The best shape of cluster for the spinless t–V model on the chain of linked squares at n = 1/2

Spinless fermions move on an infinite one-dimensional lattice with sites A, B, C and D in each cell. Each cell's bonds, with the far end's cell offset in brackets, are of two types:
  α (in squares): A–B, A–C, B–D, C–D, with t = 1
  β (links): D–A(1), with t = 1.5
Coordination numbers are 3 for A and D, and 2 for B and C.

  H = Σ_bonds [−t T_ij + V q_i q_j],

with T_ij = c†_i c_j + h.c. and q_i = n_i − ½. Here V = 3. There are n = 1/2 fermions per site, or 2 per cell, and e is the ground-state energy per site.

Which of these clusters of five sites gives the highest lower bound on e? Sites are named by position, so B1 is site B of cell 1.
  (a) A0 B0 D0 A1 B1
  (b) B0 C0 D0 A1 B1
  (c) D0 A1 B1 D1 A2
  (d) A0 B0 C0 D0 A1

Bounds are rounded outwards (lower ones down, upper ones up). Gaps come from the printed numbers.

Averaging a ground state over the lattice's symmetries keeps its energy and gives equivalent terms equal means. The equivalent sites are A ~ D and B ~ C. So if a cluster operator h has the same total coefficient, for each type of term, as one cell of H, then 4e = ⟨h⟩, which is at least the lowest level λ of h over all sectors of particle number. Particle–hole symmetry makes a chemical potential unnecessary. A cluster's means refer to the lowest state of h, or to a mixture if there are several. A cell has four α bonds and one β bond, so with the sites numbered as listed, equal weights are:
cluster | bonds | shape | weight of a bond (α, β) | of a site (A, B)
(a) | α 12 23 45, β 34 | path | 4/3, 1 | 2/3, 1
(b) | α 13 23 45, β 34 | tree | 4/3, 1 | 1, 2/3
(c) | α 23 34, β 12 45 | path | 2, 1/2 | 1/2, 2
(d) | α 12 13 24 34, β 45 | 4-ring, one dangling site | 1, 1 | 2/3, 1

Upper bounds come from trial states. Uncorrelated sites, filled at random, have energy 0. A Hartree–Fock state in a doubled cell (densities that differ by up to 0.87 on equivalent sites) gives e ≤ −1.2063. A matrix-product state of bond dimension 16 gives e ≤ −1.2089. A gap is the distance from a lower bound to −1.2089, relative to the energy 1.2089 gained over the uncorrelated sites.

N lists the particle numbers in one optimal mixture, with uncertified probabilities.
cluster | equal weights | optimized weights | gap | N | seconds
(a) | −1.4957 | −1.4570 | 21% | 2 (0.50), 3 (0.50) | <0.1
(b) | −1.4427 | −1.3215 | 9.3% | 1 (0.05), 2 (0.45), 3 (0.45), 4 (0.05) | <0.1
(c) | −1.4573 | −1.4573 | 21% | 2 (0.50), 3 (0.50) | <0.1
(d) | −1.3216 | −1.2501 | 3.4% | 1 (0.01), 2 (0.49), 3 (0.49), 4 (0.01) | <0.1

Cluster (d) is best either way. Here a cluster with more bonds always gives the better optimized bound. Reweighting helps (b) most, by 0.1212.

The weights of (b) round to
  h = −3.68(T_13 + T_23)/2 − 0.32 T_45 − 1.5 T_34 + 12.21(q_1 q_3 + q_2 q_3)/2 − 0.21 q_4 q_5 + 3 q_3 q_4.
With 0, 1, 2, … fermions the lowest levels are about 3.75, −5.282, −5.286, −5.286, −5.282, 3.75. The proved minimum gives e ≥ −5.2862/4 ≥ −1.3216. A separate certificate, not shown, has less rounded coefficients, and its own minimum over all particle numbers gives −1.3215.

For (d), h is the sum over rows of the coefficient times the average of the operators.
operators | equal share | mean at equal shares (uncertified) | optimized coefficient, rounded
T_ij on α bonds, total −4:
  T_12, T_13 | 1/2 | 0.50 | −1.38
  T_24, T_34 | 1/2 | 0.24 | −2.62
q_i q_j on α bonds, total 12:
  q_1 q_2, q_1 q_3 | 1/2 | −0.20 | −0.67
  q_2 q_4, q_3 q_4 | 1/2 | −0.14 | 12.67
The terms that leave no choice add −1.5 T_45 + 3 q_4 q_5.
The levels are about 3.75, −5.003, −5.000, −5.000, −5.003, 3.75. The proved minimum gives e ≥ −5.0029/4 ≥ −1.2508. A separate certificate with less rounded coefficients gives −1.2501. Equal weights let ⟨T_12⟩ exceed ⟨T_24⟩ by 0.26, and the optimum brings both to about 0.39.

The gap 0.0412 of (d) splits among the terms of H by the difference of their uncertified means:
term | coefficient per site | mean in the bound | in the best trial state | part of the gap
T_ij on α bonds | −1 | 0.385 | 0.328 | 0.057
T_ij on β bonds | −0.375 | 0.454 | 0.390 | 0.024
q_i q_j on α bonds | 3 | −0.182 | −0.197 | −0.045
q_i q_j on β bonds | 0.75 | −0.199 | −0.193 | 0.005

Two shapes can share H, each adding its own λ. Pairing (d) with (a), (b) or (c) gains nothing at this precision.

Result: −1.2501 ≤ e ≤ −1.2089, a gap of 3.4%. The lower bound comes from the separate certificate for cluster (d).

With V set to zero, the optimized bounds become (a) −0.9191, (b) −0.8004, (c) −0.9191 and (d) −0.7652, so the lead is unchanged.